Ground-state bootstrap of two coupled Kerr oscillators and one linear mode with two-photon driving

Bosonic modes a, b and c have, with no cut-off on the number of quanta,
  H = a†²a² + 2a†a + 3(a†² + a²) + b†²b² + 2b†b + 3(b†² + b²) + c†c + 0.25(a†b + b†a) + 0.25(b†c + c†b) + 0.25(a†c + c†a).
Bound its lowest eigenvalue E₀ on both sides.

Bounds, including derived ones, are rounded outwards (lower ones down, upper ones up). Widths and growth factors come from the printed numbers.

Means are taken in a ground state, averaged over (a, b, c) → (−a, −b, −c), (a, b) → (b, a) and complex conjugation, so they are real. The equations of motion are
  [a, H] = 2a†a² + 6a† + 2a + 0.25b + 0.25c
  [b, H] = 2b†b² + 0.25a + 6b† + 2b + 0.25c
  [c, H] = 0.25a + 0.25b + c
Stationarity, ⟨[O, H]⟩ = 0, gives
  O = a²: 4⟨a†a³⟩ + 6⟨a²⟩ + 12⟨a†a⟩ + 0.5⟨ab⟩ + 0.5⟨ac⟩ + 6 = 0
  O = ab: 2⟨a†a²b⟩ + 2⟨b†ab²⟩ + 0.25⟨a²⟩ + 4⟨ab⟩ + 12⟨b†a⟩ + 0.25⟨ac⟩ + 0.25⟨b²⟩ + 0.25⟨bc⟩ = 0
  O = c²: 0.5⟨ac⟩ + 0.5⟨bc⟩ + 2⟨c²⟩ = 0
  O = b²: 4⟨b†b³⟩ + 0.5⟨ab⟩ + 6⟨b²⟩ + 12⟨b†b⟩ + 0.5⟨bc⟩ + 6 = 0
  O = c†b: 2⟨b†c†b²⟩ − 0.25⟨b†a⟩ + 0.25⟨c†a⟩ − 0.25⟨b†b⟩ + 6⟨bc⟩ + ⟨c†b⟩ + 0.25⟨c†c⟩ = 0
No operator lowers the ground energy, so ⟨O†[H, O]⟩ ≥ 0:
  O = a: −2⟨a†²a²⟩ − 6⟨a²⟩ − 2⟨a†a⟩ − 0.25⟨b†a⟩ − 0.25⟨c†a⟩ ≥ 0
  O = a†: 2⟨a†²a²⟩ + 6⟨a²⟩ + 6⟨a†a⟩ + 0.25⟨b†a⟩ + 0.25⟨c†a⟩ + 2 ≥ 0
  O = c: −0.25⟨c†a⟩ − 0.25⟨c†b⟩ − ⟨c†c⟩ ≥ 0
  O = c†: 0.25⟨c†a⟩ + 0.25⟨c†b⟩ + ⟨c†c⟩ + 1 ≥ 0
  O = a†a: −12⟨a²⟩ − 0.25⟨b†a⟩ − 0.25⟨c†a⟩ ≥ 0
  O = a†b: 2⟨a†²b†a²b⟩ − 2⟨a†b†²ab²⟩ − 0.25⟨a†b†a²⟩ + 6⟨b†a²b⟩ − 6⟨a†ab²⟩ + 4⟨a†b†ab⟩ − 0.25⟨a†c†ab⟩ + 0.25⟨b†²ab⟩ + 0.25⟨b†c†ab⟩ − 2⟨b†²b²⟩ − 0.25⟨b†a⟩ − 6⟨b²⟩ − 0.25⟨c†b⟩ ≥ 0

For a short certificate, H equals −10.4 + Σ v†Gv, where the positive pivots of G's Gaussian elimination show that it is a sum of squares:
  v = (b², a², 1), G = [1, 0, 2.134; 0, 1, 2.134; 2.134, 2.134, 9.194], pivots ≈ 1.0, 1.0, 0.086
    v†Gv = a†²a² + b†²b² + 2.134(a†² + a²) + 2.134(b†² + b²) + 9.194
  v = (c, b, a, b†, a†), G = [1, 0.25, 0.25, 0, 0; 0.25, 1.397, 0.4, 0.866, 0; 0.25, 0.4, 1.397, 0, 0.866; 0, 0.866, 0, 0.603, −0.15; 0, 0, 0.866, −0.15, 0.603], pivots ≈ 1.0, 1.3, 1.2, 0.0026, 0.0013
    v†Gv = 0.866(a†² + a²) + 2a†a + 0.25(a†b + b†a) + 0.25(a†c + c†a) + 0.866(b†² + b²) + 2b†b + 0.25(b†c + c†b) + c†c + 1.206
So E₀ ≥ −10.4.

By themselves, squares O†O with O above weight 2 add nothing, since their leading terms can't cancel. They count in the rows that impose both ⟨O†O⟩ ≥ 0 and ⟨O†[H, O]⟩ ≥ 0. The weights are 1 for a and b and 2 for c. The table has the least and greatest ⟨H⟩ that the constraints allow, for all O up to a weight, from exactly checked semidefinite duals. The width between them is relative to 0.268, the best upper bound's gain over the best coherent state, whose energy is about −9.031.

constraints | free moments | lower | upper | width | seconds
squares only | 19 | −10.282 | none | — | 0.03
both, weight 2 | 28 | −10.282 | −5.770 | 17 | 0.09
both, weight 3 | 84 | −9.331 | −7.941 | 5.2 | 2
both, weight 4 | 201 | −9.29939 | −9.174 | 0.47 | 9

A trial state with 18 oscillator states a mode gives E₀ ≤ −9.29897. With constraints left out at weight 3, each bound's distance from the opposite end of the best interval, [−9.29939, −9.29897], grows by the factor in brackets:

restriction | lower | upper
O above weight 2 only annihilates | −10.247 (×30) | −7.565 (×1.3)
O above weight 2 has at most one creation operator | −9.383 (×2.6) | −7.706 (×1.2)
no O above weight 2 mixes modes | −9.407 (×3.4) | −7.906 (×1.0)
⟨O†[H, O]⟩ ≥ 0 only to weight 2, stationarity kept | −9.331 (×1.0) | −7.800 (×1.1)
⟨O†O⟩ only to weight 2 | −9.635 (×10) | −7.280 (×1.5)

With ⟨H⟩ at most the trial state's energy, the constraints bound other means, beside uncertified values.

mean of | certified at weight 3 | an optimum with squares only
a†a | [1.83, 1.97] | 1.74
c†c | [0.0001, 0.021] | 0.0092
a†²a² | [4.16, 4.43] | 4.55
a†² + a² | [−4.18, −4.02] | −4.27
a†b + b†a | [−3.85, −3.02] | −2.82
a†b† + ab | [3.06, 3.87] | 2.96
a†b†ab | [3.42, 3.89] | 4.11

The best coherent state, rounded to a = −1.5i, b = 1.5i and c = 0, gives E₀ ≤ −9.000. The ratio ⟨a†²a²⟩/⟨a†a⟩² is in [1.07, 1.33], so the quanta are bunched. The variance of a + a† is in [0.48, 0.92], below the vacuum's 1.